Which of P, Q, G, T1 and T2 are needed: one Si–C σ bond and two Si–H σ bonds of silylacetylene with its C2–Si bond stretched to 2.40 Å

Silylacetylene (C₂H₄Si, SMILES C#C[SiH3], with its heavy atoms numbered from the left), with its C2–Si bond stretched from 1.85 to 2.40 Å. Bond lengths in Å: Si–H5, Si–H6 1.47. We keep 6 electrons in 6 atom-centred combinations of RHF/def2-SVP orbitals, and freeze the other 24. They are 1 = sp(Si→H5), 2 = s(H5), 3 = sp(Si→H6), 4 = s(H6), 5 = sp(C2→Si), 6 = sp(Si→C2).

H = Σ h_pq E_pq + ½ Σ (pq|rs)(E_pq E_rs − δ_qr E_ps), where E_pq = a_p†a_q + b_p†b_q, and a and b annihilate up and down electrons. Our bounds are for this finite model, defined by these rounded integrals, with h_pq = h_qp, (pq|rs) = (qp|rs) = (rs|pq) and all others zero. Repulsion integrals under 5 were replaced by their mean field. All energies are in millihartree.
h11 = −1909, h22 = −1858, h33 = −1909, h44 = −1858, h55 = −1830, h66 = −1874, h12 = −319, h13 = −130, h14 = −5, h15 = −9, h16 = −87, h23 = −5, h24 = −11, h25 = −3, h26 = 11, h34 = −319, h35 = −9, h36 = −87, h45 = −3, h46 = 11, h56 = −163
(11|11) = 473, (11|22) = 398, (11|33) = 384, (11|44) = 283, (11|55) = 240, (11|66) = 373, (22|22) = 783, (22|33) = 283, (22|44) = 215, (22|55) = 191, (22|66) = 280, (33|33) = 473, (33|44) = 398, (33|55) = 240, (33|66) = 373, (44|44) = 783, (44|55) = 191, (44|66) = 279, (55|55) = 703, (55|66) = 323, (66|66) = 427
(12|12) = 15, (13|13) = 44, (14|14) = 5, (16|16) = 43, (23|23) = 5, (34|34) = 15, (36|36) = 43, (56|56) = 11
(11|12) = 26, (11|13) = 27, (11|16) = 18, (11|23) = −5, (11|26) = −5, (11|36) = −8, (11|56) = −9, (22|12) = 23, (22|13) = 23, (22|16) = 10, (22|23) = −21, (22|26) = −17, (22|34) = −8, (22|36) = −14, (22|56) = −9, (33|13) = 27, (33|14) = −5, (33|16) = −8, (33|34) = 26, (33|36) = 18, (33|46) = −5, (33|56) = −9, (44|12) = −8, (44|13) = 23, (44|14) = −21, (44|16) = −14, (44|34) = 23, (44|36) = 10, (44|46) = −17, (44|56) = −9, (55|12) = −5, (55|13) = −10, (55|15) = −10, (55|16) = 25, (55|34) = −5, (55|35) = −10, (55|36) = 25, (55|56) = 8, (66|16) = 26, (66|36) = 26, (66|56) = 11
(12|13) = 5, (12|36) = −6, (13|14) = −5, (13|16) = −6, (13|23) = −5, (13|34) = 5, (13|36) = −6, (13|56) = −6, (15|16) = −6, (16|34) = −6, (16|36) = 7, (16|56) = 6, (35|36) = −6, (36|56) = 6

We want the energy E of the lowest singlet to within 0.3. In which order should the standard conditions be added, and which make others redundant? The variational 2-RDM (two-electron reduced density matrix) lower bound, or bootstrap, is a semidefinite program. Its unknowns are the one- and two-body moments (expectation values), and it minimizes ⟨H⟩ under conditions that the true state meets. The moments that it finds, the minimizer, need not be those of any state. They can be taken real, and averaged over spin rotations. They obey the sum rules ⟨N⟩ = 6, ⟨E_pq N⟩ = 6⟨E_pq⟩ and ⟨S²⟩ = 0, with ⟨b_p†a_q S₊⟩ = 0 since S₊ = Σ a_p†b_p annihilates a singlet. The usual conditions are ⟨O†O⟩ ≥ 0 for every O that removes two electrons (the P condition), adds two (Q) or moves one (G), and each splits into a singlet and a triplet block by the spin of O. We start with Q alone. We leave aside doublet T2, which is by far the largest block. At each step we try several further conditions, and keep the cheapest that meets the target, or else the cheapest that gains at least half as much as the best.

For orbital 1, say, α1 = a1†a1, β1 = b1†b1, α1′ = 1 − α1, n1 = E11, q1 = n1 − 1, S1 is its spin, and s1 projects on single occupation. A configuration lists the number of electrons in each orbital. The upper bound comes from a trial state, here the lowest singlet eigenvector, at −8157.600. Its main configurations, with their weights rounded down, are 111111 18.3%, 111120 13.2%, 110211 8.2%, 021111 8.2%, 110220 5.6%, 021120 5.6%. Numbers are computed in floating point unless they are called proved. Proved bounds are rounded outwards. Unproved energies and gains can be off by 1 in their last digit, as we round them so that they add up. Working uses the printed numbers, an expectation value given without working uses the unrounded moments, and a 0 may be a small number rounded.

Step 1. Q alone gives −9159.849, which leaves a gap of 1002.249. We show a few of the moments, rounded, in units of 10⁻³. We mostly pick ones that differ a lot from the trial state's, or that a test below depends on.
moment | meaning | trial state | minimizer
q2 | excess electrons in s(H5) | 102 | −918
q6 | excess electrons in sp(Si→C2) | −339 | 958
q2q4 | excess electrons in s(H5) times excess electrons in s(H6) | 5 | 3196
S2·S4 | spin correlation of s(H5) and s(H6) | 1 | −840
E43 | an electron from sp(Si→H6) to s(H6) | 971 | 1417
E21n2 | an electron from sp(Si→H5) to s(H5), times electrons in s(H5) | 546 | 1415
E12E43 | electrons from s(H5) to sp(Si→H5) and from sp(Si→H6) to s(H6) | 951 | 3425
Against the trial state, the minimizer changes the terms of H that move no electrons by −979.88. Among the others, it saves most on moving an electron from sp(Si→H6) to s(H6) (−159.30), then an electron from sp(Si→H5) to s(H5) (−158.62).

To find the numbered tests, we scan thousands of simple inequalities at the minimizer, and pick a few that it breaks, favouring short ones with a large estimated gain.

(1) This tests the amplitude for moving an electron from sp(Si→H5) to s(H5) with the P operators u = a1b2 and v = a2b2.
⟨u†u⟩ = ⟨α1β2⟩ = −484, which is already impossible
⟨v†v⟩ = ⟨α2β2⟩ = −918, which is already impossible
⟨u†v⟩ = ⟨a2†a1β2⟩ = 708
For O = u − v, ⟨O†O⟩ = −484 + (−918) − 2(708) = −2818, which is impossible. The trial state gives 4.3.

(2) This tests the amplitude for moving two electrons from s(H5) and sp(Si→H6) to sp(Si→H5) and s(H6) with the G operators u = b4†a2 and v = b3†a1.
⟨u†u⟩ = ⟨α2β4′⟩ = ⟨α2 − α2β4⟩ = 41 − 872 = −831, which is already impossible
⟨v†v⟩ = ⟨α1β3′⟩ = ⟨α1 − α1β3⟩ = 475 − 461 = 14
⟨u†v⟩ = ⟨−a1†b4†b3a2⟩ = −1052
For O = 2u + v, ⟨O†O⟩ = 4(−831) + 14 + 4(−1052) = −7518, which is impossible. The trial state gives 293.

Erdahl's T1 condition is ⟨O†O + OO†⟩ ≥ 0 for any sum O of products of three annihilators. The three-body terms cancel. T2 is like T1, but for products of a creator followed by two annihilators. Doublet or quartet limits O to that spin.
A condition's cost is its number of Lagrange multipliers: one for an equation or inequality, and r(r + 1)/2 for each spin block with r rows, which makes 2034 for P, Q and G. Its least eigenvalue is that of its matrix at the current minimizer, in the moments' units, with a row for each distinct product of operators. Its gain is the rise in the bound when we add it and solve again.
condition | cost | least eigenvalue | gain
singlet P | 231 | −1993 | 967.431
triplet P | 120 | −500 | 511.180
singlet G | 666 | −5984 | 990.582
triplet G | 666 | −2992 | 976.369
doublet T1 | 2485 | −1996 | 996.195
quartet T1 | 210 | −500 | 511.851
quartet T2 | 4095 | −2993 | 996.677
We keep triplet P, and the gap falls to 491.069.

Step 2.
moment | meaning | trial state | minimizer
s4 | s(H6) singly occupied | 586 | 1175
S1·S2 | spin correlation of sp(Si→H5) and s(H5) | −432 | −49
S3·S4 | spin correlation of sp(Si→H6) and s(H6) | −432 | −49
E63 | an electron from sp(Si→H6) to sp(Si→C2) | 73 | 50
E43n4 | an electron from sp(Si→H6) to s(H6), times electrons in s(H6) | 546 | 921

(3) This tests the amplitude for moving an electron from sp(Si→H6) to s(H6) with the P operators u = a4b4, v = a3b4 and w = b3a4.
⟨u†u⟩ = ⟨α4β4⟩ = −191, which is already impossible
⟨v†v⟩ = ⟨α3β4⟩ = 35
⟨w†w⟩ = ⟨β3α4⟩ = 35
⟨u†v⟩ = ⟨a4†a3β4⟩ = 460
⟨u†w⟩ = ⟨−b4†b3α4⟩ = −460
⟨v†w⟩ = ⟨−a3†b4†b3a4⟩ = −33
For O = 3u − 2v + 2w, ⟨O†O⟩ = 9(−191) + 4(35) + 4(35) − 12(460) + 12(−460) − 8(−33) = −12215, which is impossible. The trial state gives 412.

(4) This tests a diagonal element of T1 on sp(Si→H6) and s(H6), with u = a3a4b4, writing (u,v) for ⟨u†v + vu†⟩.
(u,u) = ⟨α3α4β4 + α3′α4′β4′⟩ = ⟨1 − α3 − α4 − β4 + α3α4 + α3β4 + α4β4⟩ = 1000 − 602 − 396 − 396 + 2 + 35 + (−191) = −548, which is impossible. The trial state gives 2.2.

condition | cost | least eigenvalue | gain
singlet P | 231 | −995 | 469.335
singlet G | 666 | −2211 | 480.695
triplet G | 666 | −1390 | 467.399
doublet T1 | 2485 | −997 | 486.235
quartet T1 | 210 | −5.2 | 0.899
quartet T2 | 4095 | −1392 | 487.035
The last addition has cut the gain of quartet T1 from 511.851 to 0.899. We keep singlet P, and the gap falls to 21.734.

Step 3.
moment | meaning | trial state | minimizer
q3q6 | excess electrons in sp(Si→H6) times excess electrons in sp(Si→C2) | 24 | −87
q4q5 | excess electrons in s(H6) times excess electrons in sp(C2→Si) | 27 | −92
q5q6 | excess electrons in sp(C2→Si) times excess electrons in sp(Si→C2) | −445 | −399
S3·S4 | spin correlation of sp(Si→H6) and s(H6) | −432 | −486
E63 | an electron from sp(Si→H6) to sp(Si→C2) | 73 | 69

(5) This tests a diagonal element of T2 on sp(Si→H6) and s(H6), with u = b3†a3a4.
(u,u) = ⟨α3β3′α4 + α3′β3α4′⟩ = ⟨β3 − α3β3 + α3α4 − β3α4⟩ = 452 − 136 + 3 − 327 = −8, which is impossible. The trial state gives 2.3.

(6) This tests the amplitude for moving an electron from sp(C2→Si) to sp(Si→C2) with the G operators u = b5†a6 and v = b6†a6.
⟨u†u⟩ = ⟨β5′α6⟩ = ⟨α6 − β5α6⟩ = 334 − 294 = 40
⟨v†v⟩ = ⟨α6β6′⟩ = ⟨α6 − α6β6⟩ = 334 − 52 = 282
⟨u†v⟩ = ⟨−b6†b5α6⟩ = −120
For O = 7u + 3v, ⟨O†O⟩ = 49(40) + 9(282) + 42(−120) = −542, which is impossible. The trial state gives 73.

condition | cost | least eigenvalue | gain
singlet G | 666 | −122 | 13.456
triplet G | 666 | −21 | 7.762
doublet T1 | 2485 | −37 | 19.902
quartet T1 | 210 | −17 | 3.177
quartet T2 | 4095 | −52 | 21.157
The last addition has raised the gain of quartet T1 from 0.899 to 3.177. We keep singlet G, and the gap falls to 8.278.

Step 4. The unit is now 10⁻⁴.
moment | meaning | trial state | minimizer
S1·S3 | spin correlation of sp(Si→H5) and sp(Si→H6) | 32 | 372
S2·S4 | spin correlation of s(H5) and s(H6) | 11 | 349
S3·S4 | spin correlation of sp(Si→H6) and s(H6) | −4321 | −4463
E21² | a pair from sp(Si→H5) to s(H5) | 3973 | 3811
E41E23 | electrons from sp(Si→H5) to s(H6) and from sp(Si→H6) to s(H5) | −4755 | −5554
Against the trial state, the minimizer changes the terms of H that move no electrons by −14.02. Among the others, it saves most on moving a pair from sp(Si→H5) to s(H5) (−0.24), then a pair from sp(Si→H6) to s(H6) (−0.24), then a pair from sp(Si→H6) to sp(Si→C2) (−0.14).

(7) This tests the amplitude for moving two electrons from sp(Si→H5) and sp(Si→H6) to s(H5) and s(H6) with the T2 operators u = b3†a3a4, v = b2†a1a3 and w = b5†a4a5.
(u,u) = ⟨α3β3′α4 + α3′β3α4′⟩ = ⟨β3 − α3β3 + α3α4 − β3α4⟩ = 4511 − 1550 + 35 − 3010 = −14, which is already impossible
(v,v) = ⟨α1β2′α3 + α1′β2α3′⟩ = ⟨β2 − α1β2 + α1α3 − β2α3⟩ = 5496 − 3011 + 2132 − 2606 = 2011
(w,w) = ⟨α4α5β5′ + α4′α5′β5⟩ = ⟨β5 + α4α5 − α4β5 − α5β5⟩ = 6645 + 3768 − 3513 − 3861 = 3039
(u,v) = ⟨a4†b2†b3a1⟩ = −251
(u,w) = ⟨a3†b5†b3a5⟩ = 276
(v,w) = 0
For O = 11u + v − w, (O,O) = 121(−14) + 2011 + 3039 + 22(−251) − 22(276) − 2(0) = −8238, which is impossible. The trial state gives 5882.

(8) This tests the amplitude for moving two electrons from s(H5) and sp(Si→H6) to sp(Si→H5) and s(H6) with the T1 operators u = a1a2b3, v = b2a3a4 and w = a1b1a4.
(u,u) = ⟨α1α2β3 + α1′α2′β3′⟩ = ⟨1 − α1 − α2 − β3 + α1α2 + α1β3 + α2β3⟩ = 2
(v,v) = ⟨β2α3α4 + β2′α3′α4′⟩ = ⟨1 − β2 − α3 − α4 + β2α3 + β2α4 + α3α4⟩ = 25
(w,w) = ⟨α1β1α4 + α1′β1′α4′⟩ = ⟨1 − α1 − β1 − α4 + α1β1 + α1α4 + β1α4⟩ = 2002
(u,v) = 0
(u,w) = ⟨−a4†b1†b3a2⟩ = −242
(v,w) = ⟨−a3†b2†b1a1⟩ = −235
For O = 6u + 4v + w, (O,O) = 36(2) + 16(25) + 2002 + 48(0) + 12(−242) + 8(−235) = −2310, which is impossible. The trial state gives 1855.

condition | cost | least eigenvalue | gain
triplet G | 666 | −378 | 5.368
doublet T1 | 2485 | −184 | 7.665
quartet T1 | 210 | −13 | 0.359
quartet T2 | 4095 | −348 | 7.826
We keep triplet G, and the gap falls to 2.910.

Step 5. The unit is now 10⁻⁵.
moment | meaning | trial state | minimizer
S1·S5 | spin correlation of sp(Si→H5) and sp(C2→Si) | −871 | −1495
S1·S6 | spin correlation of sp(Si→H5) and sp(Si→C2) | 673 | 1347
S3·S6 | spin correlation of sp(Si→H6) and sp(Si→C2) | 673 | 1347
S5·S6 | spin correlation of sp(C2→Si) and sp(Si→C2) | −40515 | −40751
E61 | an electron from sp(Si→H5) to sp(Si→C2) | 7350 | 7382

(9) This tests the amplitude for moving two electrons from sp(Si→H5) and sp(C2→Si) to sp(Si→H6) and sp(Si→C2) with the T1 operators u = a1a2a5, v = a1a2a3 and w = a2a3a6.
(u,u) = ⟨α1α2α5 + α1′α2′α5′⟩ = ⟨1 − α1 − α2 − α5 + α1α2 + α1α5 + α2α5⟩ = 154
(v,v) = ⟨α1α2α3 + α1′α2′α3′⟩ = ⟨1 − α1 − α2 − α3 + α1α2 + α1α3 + α2α3⟩ = 168
(w,w) = ⟨α2α3α6 + α2′α3′α6′⟩ = ⟨1 − α2 − α3 − α6 + α2α3 + α2α6 + α3α6⟩ = 24473
(u,v) = ⟨−a5†a3 + a5†a3α1 + a5†a3α2⟩ = −74
(u,w) = ⟨−a3†a6†a5a1⟩ = −1917
(v,w) = ⟨−a6†a1 + a6†a1α2 + a6†a1α3⟩ = −385
For O = 12u + 6v + w, (O,O) = 144(154) + 36(168) + 24473 + 144(−74) + 24(−1917) + 12(−385) = −8587, which is impossible. The trial state gives 4813.

(10) This tests the amplitude for moving an electron from sp(Si→H5) to sp(C2→Si) with the T2 operators u = b6†a5a6, v = b5†a1a5 and w = b5†a3a5.
(u,u) = ⟨α5α6β6′ + α5′α6′β6⟩ = ⟨β6 + α5α6 − α5β6 − α6β6⟩ = 112
(v,v) = ⟨α1α5β5′ + α1′α5′β5⟩ = ⟨β5 + α1α5 − α1β5 − α5β5⟩ = 26749
(w,w) = ⟨α3α5β5′ + α3′α5′β5⟩ = ⟨β5 + α3α5 − α3β5 − α5β5⟩ = 26749
(u,v) = ⟨a6†b5†b6a1⟩ = 1317
(u,w) = ⟨a6†b5†b6a3⟩ = 1317
(v,w) = ⟨a3†a1α5 − a3†a1β5⟩ = 27
For O = 20u − v − w, (O,O) = 400(112) + 26749 + 26749 − 40(1317) − 40(1317) + 2(27) = −7008, which is impossible. The trial state gives 16553.

condition | cost | least eigenvalue | gain
doublet T1 | 2485 | −433 | 2.571
quartet T1 | 210 | −174 | 0.724
quartet T2 | 4095 | −374 | 2.558
The last addition has raised the gain of quartet T1 from 0.359 to 0.724. We keep doublet T1, and the gap falls to 0.339.

We stop here, at our limit of five steps.

The bound falls short of the target.

T2′ extends T2 by letting each of its two squares add its own single annihilators, on any of the same orbitals, to O.
We are left with singlet Q, triplet Q, triplet P, singlet P, singlet G, triplet G and doublet T1, which cost 4519 and leave 0.339. For comparison, P, Q and G leave 2.910, and all nine blocks leave 0.200. Adding all of T2′ to those, at a cost of 30201, would leave 0.014.

For the conditions that we kept, the Lagrange multipliers write H as a constant plus terms with nonnegative expectation values (a sum-of-squares certificate, too long to print). Rounding them and the trial state, checking in exact arithmetic and rounding the result outwards proves −8157.939 ≤ E ≤ −8157.600.
Evaluating the certificate in the trial state shows where the remaining gap is, rounded so as to add up: 0.013 in singlet Q, 0.001 in triplet P, 0.005 in singlet P, 0.048 in singlet G, 0.031 in triplet G and 0.241 in doublet T1. The other condition has under 0.001.